Local energies for the spin-1 XXZ model on a square pyramid

The bonds ⟨ij⟩ are 1–2, 1–4, 1–5, 2–3, 2–5, 3–4, 3–5, 4–5. H = Σ J [Δ SᵢᶻSⱼᶻ − SᵢˣSⱼˣ − SᵢʸSⱼʸ], in the sector whose total Sᶻ is N below its maximum. Enclose the lowest eigenvalue E₀ for
  (a) N = 5; J = 2 on 1–2, 1–4, 2–3, 3–4 and 6 elsewhere; Δ = 1
  (b) N = 5; J = 2; Δ = −2

Bounds are rounded outwards (lower ones down, upper ones up). Percentages come from the rounded numbers as printed.

(a) Label each site by its number m of steps down from Sᶻ = 1, and write each coefficient as ψ times the root of the product of the binomial coefficients C(2, m). No off-diagonal element is positive, so by Perron–Frobenius some ground state is nonnegative and has every symmetry. Up to the site permutations (1 2 3 4) and (1 3), and flipping all spins, the amplitudes (with their weights) are ψ₁ on 22100 (32), ψ₂ on 22001 (8), ψ₃ on 21200 (16), ψ₄ on 21110 (64), ψ₅ on 21101 (64), ψ₆ on 21011 (32), ψ₇ on 20201 (4), ψ₈ on 11111 (32). The weight w counts the configurations that share an amplitude, times that product. H is symmetric for the squared norm Σ wψ², and ⟨H⟩ = Σ wψ(Hψ)/Σ wψ². On the amplitudes, H acts as
  (Hψ)₁ = −8ψ₁ − 6ψ₂ − 2ψ₃ − 4ψ₄ − 12ψ₅ − 12ψ₆
  (Hψ)₂ = −24ψ₁ − 8ψ₅
  (Hψ)₃ = −4ψ₁ − 10ψ₃ − 8ψ₄ − 24ψ₅ − 6ψ₇
  (Hψ)₄ = −2ψ₁ − 2ψ₃ − 10ψ₄ − 12ψ₅ − 6ψ₆ − 12ψ₈
  (Hψ)₅ = −6ψ₁ − ψ₂ − 6ψ₃ − 12ψ₄ − 2ψ₅ − 4ψ₆ − ψ₇ − 4ψ₈
  (Hψ)₆ = −12ψ₁ − 12ψ₄ − 8ψ₅
  (Hψ)₇ = −24ψ₃ − 16ψ₅ − 8ψ₇
  (Hψ)₈ = −24ψ₄ − 8ψ₅
The row sums are −44, −32, −52, −44, −36, −32, −48, −32, so E₀ ≥ −52 (Gershgorin).

For any positive ψ, the lowest level is a weighted average of the entry-by-entry ratios Hψ/ψ, as the overlap of ψ with that nonnegative ground state shows. So the least ratio is a lower bound (Barta), while ⟨H⟩ is an upper bound. ψ = (4, 3, 6, 4, 4, 3, 6, 3) gives Hψ = (−162, −128, −240, −162, −149, −128, −256, −128), with ratios of about −40.5, −42.67, −40, −40.5, −37.25, −42.67, −42.67, −42.67. The least gives E₀ ≥ −128/3 ≥ −42.6667, and ⟨H⟩ = (−20736 − 3072 − 23040 − 41472 − 38144 − 12288 − 6144 − 12288)/(512 + 72 + 576 + 1024 + 1024 + 288 + 144 + 288) ≤ −40.0162.

ψ = (13, 10, 19, 13, 12, 10, 20, 10) gives Hψ = (−518, −408, −754, −518, −482, −408, −808, −408), with ratios of about −39.85, −40.8, −39.68, −39.85, −40.17, −40.8, −40.4, −40.8. The least gives E₀ ≥ −204/5 = −40.8, and ⟨H⟩ = (−215488 − 32640 − 229216 − 430976 − 370176 − 130560 − 64640 − 130560)/(5408 + 800 + 5776 + 10816 + 9216 + 3200 + 1600 + 3200) ≤ −40.0903.

Hence −40.8 ≤ E₀ ≤ −40.0903, a gap of 2.4% of the trial energy's depth below the best unsymmetrized configuration (at −10). Numerically (uncertified) E₀ ≈ −40.0935, so the lower bound has over 99% of the slack.

(b) Now
  (Hψ)₁ = 2ψ₁ − 2ψ₂ − 2ψ₃ − 4ψ₄ − 4ψ₅ − 4ψ₆
  (Hψ)₂ = −8ψ₁ − 8ψ₅
  (Hψ)₃ = −4ψ₁ + 12ψ₃ − 8ψ₄ − 8ψ₅ − 2ψ₇
  (Hψ)₄ = −2ψ₁ − 2ψ₃ − 4ψ₅ − 2ψ₆ − 4ψ₈
  (Hψ)₅ = −2ψ₁ − ψ₂ − 2ψ₃ − 4ψ₄ + 4ψ₅ − 4ψ₆ − ψ₇ − 4ψ₈
  (Hψ)₆ = −4ψ₁ − 4ψ₄ − 8ψ₅
  (Hψ)₇ = −8ψ₃ − 16ψ₅ + 16ψ₇
  (Hψ)₈ = −8ψ₄ − 8ψ₅
The row sums are −14, −16, −10, −14, −14, −16, −8, −16, so E₀ ≥ −16.

ψ = (5, 6, 4, 5, 5, 6, 4, 6) gives Hψ = (−74, −80, −60, −74, −76, −80, −48, −80), with ratios of about −14.8, −13.33, −15, −14.8, −15.2, −13.33, −12, −13.33. The least gives E₀ ≥ −76/5 = −15.2, and ⟨H⟩ = (−11840 − 3840 − 3840 − 23680 − 24320 − 15360 − 768 − 15360)/(800 + 288 + 256 + 1600 + 1600 + 1152 + 64 + 1152) = −1547/108 ≤ −14.3240.

ψ = (18, 20, 15, 18, 18, 20, 14, 20) gives Hψ = (−258, −288, −208, −258, −260, −288, −184, −288), with ratios of about −14.33, −14.4, −13.87, −14.33, −14.44, −14.4, −13.14, −14.4. The least gives E₀ ≥ −130/9 ≥ −14.4445, and ⟨H⟩ = (−148608 − 46080 − 49920 − 297216 − 299520 − 184320 − 10304 − 184320)/(10368 + 3200 + 3600 + 20736 + 20736 + 12800 + 784 + 12800) ≤ −14.3522.

Hence −14.4445 ≤ E₀ ≤ −14.3522, a gap of 0.64% of the trial energy's depth below the best unsymmetrized configuration (at 0). Numerically E₀ ≈ −14.3533, so the lower bound has 99% of the slack.